BHe⁶⁺ at a bond length of 1: a two-sided bound from Temple's inequality, and the terms that raise the lower bound

An electron moves around two fixed nuclei on the z axis: A, of charge 5, at z = −0.5, and B, of charge 2, at z = 0.5. The boron nucleus is A, not B. The electron's distances are a from A and b from B. E is the ground-state energy. In atomic units, without the constant Coulomb energy between A and B,
  H = −∇²/2 + V, with V = −5/a − 2/b.
The task is to bound E from both sides, without a basis set. Proved bounds are rounded outwards at each step, starting from unrounded values. The window and the final percentages come from the printed energies, and a number after “at most” is rounded up.

The configurations are |a − b| ≤ 1 ≤ a + b. Let c = (a² + b² − 1)/(2ab), the cosine of the angle between the directions to A and B. The lowest state is unique and has no nodes, so it is a function of a and b. With Δ = ∇²,
  |∇a|² = 1, |∇b|² = 1, ∇a·∇b = c, Δa = 2/a, Δb = 2/b.

Let E₁ be the next level among states of this form, or the start of their continuum if there is none. On these states (H − E)(H − E₁) ≥ 0, as no level lies between. For a trial state with mean ⟨H⟩ < E₁ and variance σ² = ⟨H²⟩ − ⟨H⟩², that gives
  ⟨H⟩ − σ²/(E₁ − ⟨H⟩) ≤ E ≤ ⟨H⟩ (Temple's inequality).
E₁ may be replaced by a proved lower bound that is still above ⟨H⟩, but not by a variational estimate, which is too high. So first bound E₁ from below.

Give the nuclei shares κ₁ and κ₂ of the kinetic energy, with κ₁ + κ₂ = 1. The two parts are hydrogen-like, with levels −25/(2κ₁n²) and −2/(κ₂n²) for n ≥ 1. At the best split, these add up to −(5/n₁ + 2/n₂)²/2. By Weyl's inequality, n₁ = n₂ = 1 bounds the lowest level, and n₁ = 2, n₂ = 1 the second. This proves E₁ ≥ −10.125.

That argument ignores how much the two nuclei's lowest orbitals overlap. The Birman–Schwinger principle uses it. Let T = (k² − ∇²)/2. The eigenvalues of T⁻¹(1/a) are 1/(kn) for n ≥ 1, and the largest belongs to the Sturmian exp(−ka). So in the inner product ⟨f|T|g⟩,
  kT⁻¹(5/a + 2/b) ≤ 7/2 + (5Π₁ + 2Π₂)/2,
where Π₁ and Π₂ project on the two nuclei's Sturmians. Their overlap is O = (1 + w) exp(−w), with w = k, so the second largest eigenvalue of 5Π₁ + 2Π₂ is Λ = 3.5 − √(2.25 + 10O²). At most one level lies below −k²/2 if 7/2 + Λ/2 ≤ k. Iterate, working from unrounded values and rounding k up:
  k | O | Λ | 7/2 + Λ/2
  4.5 | 0.0611 | 1.9876 | 4.4938
The condition holds at k = 4.5, which proves E₁ ≥ −10.13.

The better of these is E₁ ≥ −10.125. Now take ψ = P exp(−S). For any function g,
  H(g exp(−S)) = (Wg + ∇S·∇g − Δg/2) exp(−S), with W = V + ΔS/2 − |∇S|²/2.
The variance is the mean square of Hψ/ψ − ⟨H⟩, the deviation of the local energy. Each round shows how much of it lies in a few regions, but chooses its term by scanning a fixed list of 14 terms for P and 3 for S, with S limited to three terms in all. A constant in a denominator is tried at two values, and the better is used. Terms are ranked by the lower bound that they give. The best term, one of the next four, the one with the lowest ⟨H⟩ and a few drawn at random are shortlisted and optimized more thoroughly, and the best of them is kept. A large variational calculation, which is no part of the proof, is done first to set the regions and the constants, to measure gains and to judge when to stop.
The tables below are only computed. Those of the shortlists use unrounded values, and leave out near-ties with the best. For each state that is kept, P is optimized again after S is rounded, and ⟨H⟩ and σ² are enclosed by quadrature with rigorous error bounds.

Start with S = 4.996a + 0.1b and P = 1. The local energy is
  W = −0.004/a − 1.9/b − 12.485008 − 0.4996c,
so its mean and variance follow from those of its terms, which are shown rounded:
  term | mean | covariances with the terms so far
  1/a | 5.01417 | 25.08
  1/b | 1.007741 | −0.019, 0.05506
  c | 0.181694 | −0.306, −0.0961, 0.3124
Then ⟨H⟩ ≈ −14.51055 and σ² ≤ 0.0932. Temple's correction is at most 0.0932/4.38 ≤ 0.0213, which proves −14.5319 ≤ E ≤ −14.5105.

Round 1. Of four regions, which may overlap, those with the most variance are:
  region | probability | share of σ² | mean deviation there
  b < 0.5 | 1% | 55% | −2.5
  a > 0.6 | 6% | 64% | −0.17
  c < −0.7 | 9% | 31% | −0.07
With S = αa + βb, some shortlisted terms for P have these values of ∇S·∇g − Δg/2:
  g = 1/(0.5 + b)³: 3/(b(0.5 + b)⁴) − 3β/(0.5 + b)⁴ − 3αc/(0.5 + b)⁴ − 6/(0.5 + b)⁵
  g = b: −1/b + β + αc
  g = 1/(0.5 + b)²: 2/(b(0.5 + b)³) − 2β/(0.5 + b)³ − 2αc/(0.5 + b)³ − 3/(0.5 + b)⁴
  g = a²: −3 + 2αa + 2βac
With all the parameters optimized again for each shortlisted term:
  term | its coefficient | ⟨H⟩ | σ² | lower bound
  1/(0.5 + b)³ in P | 0.091 | −14.51266 | 0.0631 | −14.5270
  (a − b)²/(a + b) in P | 0.032 | −14.51268 | 0.0763 | −14.5301
  b in P | no gain (meaning under about 1% of what is left to gain)
  1/(0.5 + b)² in P | 0.18 | −14.51243 | 0.0665 | −14.5276
  a² in P | no gain
  (a − b)² in S | −0.088 | −14.51601 | 0.0381 | −14.5247
Keep (a − b)² in S. Rounded, S = 4.84a + 0.26b − 0.086(a − b)² and P = 1.
Then ⟨H⟩ ≈ −14.516006 and σ² ≤ 0.0382. Temple's correction is at most 0.0382/4.39 ≤ 0.00871, which proves −14.52472 ≤ E ≤ −14.51600.

Round 2. Of four regions, which may overlap, those with the most variance are:
  region | probability | share of σ² | mean deviation there
  b < 0.5 | 1% | 71% | −1.1
  a > 0.6 | 6% | 82% | 0.04
  c < −0.7 | 9% | 18% | 0.05
With S = αa + βb + γ(a − b)², some shortlisted terms for P have these values of ∇S·∇g − Δg/2:
  g = b²: −3 + 2βb + 4γb(a − b)(c − 1) + 2αbc
  g = 1/(0.5 + b)³: 3/(b(0.5 + b)⁴) − 3β/(0.5 + b)⁴ + 6γ(1 − c)(a − b)/(0.5 + b)⁴ − 3αc/(0.5 + b)⁴ − 6/(0.5 + b)⁵
  g = a: −1/a + α + 2γ(1 − c)(a − b) + βc
  g = (a + b)²: −2(a + b)/a − 2(a + b)/b − 2(1 + c) + 2α(1 + c)(a + b) + 2β(1 + c)(a + b)
  g = (a − b)⁴: −4(a − b)³/a + 4(a − b)³/b + 12(a − b)²(c − 1) + 4α(1 − c)(a − b)³ + 4β(a − b)³(c − 1) + 16γ(1 − c)(a − b)⁴
With all the parameters optimized again for each shortlisted term:
  term | its coefficient | ⟨H⟩ | σ² | lower bound
  b² in P | 1.3 | −14.517214 | 0.0180 | −14.52131
  1/(0.5 + b)³ in P | 0.047 | −14.516140 | 0.0295 | −14.52286
  a in P | 0.45 | −14.516457 | 0.0294 | −14.52314
  (a + b)² in P | −0.024 | −14.516626 | 0.0291 | −14.52325
  a(a − b)² in P | 0.067 | −14.516884 | 0.0280 | −14.52325
  (a − b)⁴ in P | −0.021 | −14.516866 | 0.0296 | −14.52360
Keep b² in P. Rounded, S = 4.83a + 1.4b − 0.09(a − b)² and P = 1 + 1.3b².
Then ⟨H⟩ ≈ −14.517278 and σ² ≤ 0.0180. Temple's correction is at most 0.0180/4.39 ≤ 0.00411, which proves −14.52139 ≤ E ≤ −14.51727.

Round 3. Of four regions, which may overlap, those with the most variance are:
  region | probability | share of σ² | mean deviation there
  b < 0.5 | 1% | 58% | −0.3
  a > 0.6 | 6% | 75% | −0.05
  c < −0.7 | 9% | 7% | 0.06
With S = αa + βb + γ(a − b)², some shortlisted terms for P have these values of ∇S·∇g − Δg/2:
  g = 1/(0.5 + a + b): 1/(a(0.5 + a + b)²) + 1/(b(0.5 + a + b)²) − α(1 + c)/(0.5 + a + b)² − β(1 + c)/(0.5 + a + b)² − 2(1 + c)/(0.5 + a + b)³
  g = b: −1/b + β + 2γ(a − b)(c − 1) + αc
With all the parameters optimized again for each shortlisted term:
  term | its coefficient | ⟨H⟩ | σ² | lower bound
  1/(0.5 + a + b) in P | −0.15 | −14.517228 | 0.0160 | −14.52088
  a in P | 0.11 | −14.517223 | 0.0171 | −14.52112
  (a − b)⁴ in P | −0.028 | −14.517465 | 0.0159 | −14.52108
  b in P | no gain
  a(a − b)² in P | 0.11 | −14.517740 | 0.0116 | −14.52037
Keep a(a − b)² in P. Rounded, S = 4.82a + 1.44b − 0.11(a − b)² and P = 1 + 1.32b² + 0.09a(a − b)².
Then ⟨H⟩ ≈ −14.517691 and σ² ≤ 0.0120. Temple's correction is at most 0.0120/4.39 ≤ 0.00274, which proves −14.52044 ≤ E ≤ −14.51769.

Round 4. Of four regions, which may overlap, those with the most variance are:
  region | probability | share of σ² | mean deviation there
  b < 0.5 | 1% | 57% | −0.10
  a > 0.6 | 6% | 79% | −0.09
  c < −0.7 | 9% | 13% | 0.05
With S = αa + βb + γ(a − b)², some shortlisted terms for P have these values of ∇S·∇g − Δg/2:
  g = ab: −a/b − b/a − c + αb + βa + 2γa(a − b)(c − 1) + 2γb(1 − c)(a − b) + αac + βbc
With all the parameters optimized again for each shortlisted term:
  term | its coefficient | ⟨H⟩ | σ² | lower bound
  b in P | 0.51 | −14.518023 | 0.00629 | −14.51945
  ab in P | 0.076 | −14.517720 | 0.0115 | −14.52034
  (a + b)² in P | 0.097 | −14.517877 | 0.0101 | −14.52018
  1/(0.5 + a + b) in P | −0.070 | −14.517683 | 0.0115 | −14.52030
Keep b in P. Rounded, S = 4.77a + 1.37b − 0.155(a − b)² and P = 1 + 0.96b² + 0.2a(a − b)² + 0.5b.
Then ⟨H⟩ ≈ −14.518008 and σ² ≤ 0.00646. Temple's correction is at most 0.00646/4.39 ≤ 0.00148, which proves −14.51949 ≤ E ≤ −14.51800.

Round 5. Of four regions, which may overlap, those with the most variance are:
  region | probability | share of σ² | mean deviation there
  b < 0.5 | 1% | 58% | −0.10
  a > 0.6 | 6% | 78% | −0.08
  c < −0.7 | 9% | 7% | 0.038
With S = αa + βb + γ(a − b)², some shortlisted terms for P have these values of ∇S·∇g − Δg/2:
  g = 1/(3 + a + b): 1/(a(3 + a + b)²) + 1/(b(3 + a + b)²) − α(1 + c)/(3 + a + b)² − β(1 + c)/(3 + a + b)² − 2(1 + c)/(3 + a + b)³
With all the parameters optimized again for each shortlisted term:
  term | its coefficient | ⟨H⟩ | σ² | lower bound
  1/(0.5 + b)³ in P | 0.029 | −14.518074 | 0.00461 | −14.51912
  a in P | −0.27 | −14.518203 | 0.00315 | −14.51892
  1/(3 + a + b) in P | 26 | −14.518166 | 0.00370 | −14.51901
Keep a in P. Rounded, S = 4.57a + 1.52b − 0.22(a − b)² and P = 1 + b² + 0.31a(a − b)² + 0.67b − 0.28a.
Then ⟨H⟩ ≈ −14.5181987 and σ² ≤ 0.00323. Temple's correction is at most 0.00323/4.39 ≤ 7.36×10⁻⁴, which proves −14.518935 ≤ E ≤ −14.518198.

Round 6. Of four regions, which may overlap, those with the most variance are:
  region | probability | share of σ² | mean deviation there
  b < 0.5 | 1% | 23% | −0.15
  a > 0.6 | 6% | 62% | −0.01
  c < −0.7 | 9% | 13% | 0.049
With S = αa + βb + γ(a − b)², some shortlisted terms for P have these values of ∇S·∇g − Δg/2:
  g = 1/(2 + b)³: 3/(b(2 + b)⁴) − 3β/(2 + b)⁴ + 6γ(1 − c)(a − b)/(2 + b)⁴ − 3αc/(2 + b)⁴ − 6/(2 + b)⁵
  g = 1/(a + b): 1/(a(a + b)²) + 1/(b(a + b)²) − α(1 + c)/(a + b)² − β(1 + c)/(a + b)² − 2(1 + c)/(a + b)³
With all the parameters optimized again for each shortlisted term:
  term | its coefficient | ⟨H⟩ | σ² | lower bound
  1/(2 + b)³ in P | 210 | −14.5182214 | 0.00279 | −14.518857
  (a − b)⁴ in P | no gain
  1/(a + b) in P | −0.038 | −14.5182129 | 0.00300 | −14.518896
  ab in P | −0.49 | −14.5182662 | 0.00151 | −14.518611
Keep ab in P. Rounded, S = 4.4a + 1.45b − 0.21(a − b)² and P = 1 + 0.87b² + 0.25a(a − b)² + 0.94b − 0.266a − 0.49ab.
Then ⟨H⟩ ≈ −14.5182636 and σ² ≤ 0.00155. Temple's correction is at most 0.00155/4.39 ≤ 3.54×10⁻⁴, which proves −14.518618 ≤ E ≤ −14.518263.

Round 7. Of four regions, which may overlap, those with the most variance are:
  region | probability | share of σ² | mean deviation there
  b < 0.5 | 1% | 41% | −0.13
  a > 0.6 | 6% | 62% | −0.04
  c < −0.7 | 9% | 12% | 0.018
With S = αa + βb + γ(a − b)², some shortlisted terms for P have these values of ∇S·∇g − Δg/2:
  g = 1/(2 + b)²: 2/(b(2 + b)³) − 2β/(2 + b)³ + 4γ(1 − c)(a − b)/(2 + b)³ − 2αc/(2 + b)³ − 3/(2 + b)⁴
  g = 1/(0.5 + b): 1/(b(0.5 + b)²) − β/(0.5 + b)² + 2γ(1 − c)(a − b)/(0.5 + b)² − αc/(0.5 + b)² − 1/(0.5 + b)³
With all the parameters optimized again for each shortlisted term:
  term | its coefficient | ⟨H⟩ | σ² | lower bound
  1/(3 + a + b) in P | −7.1 | −14.5182986 | 0.00102 | −14.518530
  1/(2 + b)² in P | −2.3 | −14.5182789 | 0.00133 | −14.518582
  1/(0.5 + b) in P | no gain
  (a − b)⁴ in P | −0.029 | −14.5182742 | 0.00135 | −14.518581
  (a + b)² in P | 0.13 | −14.5183235 | 6.07×10⁻⁴ | −14.518462
Keep (a + b)² in P. Rounded, S = 4.26a + 1.37b − 0.2(a − b)² and P = 1 + 0.56b² + 0.216a(a − b)² + 1.1b − 0.379a − 1.05ab + 0.1295(a + b)².
Then ⟨H⟩ ≈ −14.5183220 and σ² ≤ 6.25×10⁻⁴. Temple's correction is at most 6.25×10⁻⁴/4.39 ≤ 1.43×10⁻⁴, which proves −14.518466 ≤ E ≤ −14.518322.

Round 8. Of four regions, which may overlap, those with the most variance are:
  region | probability | share of σ² | mean deviation there
  b < 0.5 | 1% | 52% | within ±0.005
  a > 0.6 | 6% | 59% | −0.014
  c < −0.7 | 9% | 30% | 0.011
With S = αa + βb + γ(a − b)², some shortlisted terms for P have these values of ∇S·∇g − Δg/2:
  g = 1/(0.5 + b)²: 2/(b(0.5 + b)³) − 2β/(0.5 + b)³ + 4γ(1 − c)(a − b)/(0.5 + b)³ − 2αc/(0.5 + b)³ − 3/(0.5 + b)⁴
With all the parameters optimized again for each shortlisted term:
  term | its coefficient | ⟨H⟩ | σ² | lower bound
  1/(0.5 + a + b) in P | −0.10 | −14.5183260 | 5.58×10⁻⁴ | −14.518453
  (a − b)⁴ in P | −0.050 | −14.5183244 | 4.83×10⁻⁴ | −14.518434
  1/(0.5 + b) in P | 0.052 | −14.5183228 | 5.92×10⁻⁴ | −14.518458
  1/(a + b) in P | −0.031 | −14.5183259 | 5.60×10⁻⁴ | −14.518453
  (a − b)²/(a + b) in P | −0.022 | −14.5183250 | 5.86×10⁻⁴ | −14.518458
  1/(0.5 + b)² in P | 0.014 | −14.5183228 | 5.72×10⁻⁴ | −14.518453
Keep (a − b)⁴ in P, although 1/(0.5 + a + b) in P gives a lower ⟨H⟩. Rounded, S = 4.1a + 1.5b − 0.27(a − b)² and P = 1 + 0.62b² + 0.21a(a − b)² + 1.265b − 0.54a − 1.234ab + 0.151(a + b)² − 0.046(a − b)⁴.
Then ⟨H⟩ ≈ −14.5183230 and σ² ≤ 5.00×10⁻⁴. Temple's correction is at most 5.00×10⁻⁴/4.39 ≤ 1.14×10⁻⁴, which proves −14.518438 ≤ E ≤ −14.518323.
Only eight rounds were planned, so stop here.

The window is 1.2×10⁻⁴ wide, at most 8.0×10⁻⁶ of the binding energy below the continuum at 0. The large variational calculation gives E ≈ −14.518334 and E₁ ≤ −6.57 (computed). So 90% of the window lies below E, and a better bound on E₁ could cut Temple's correction by at most 45%.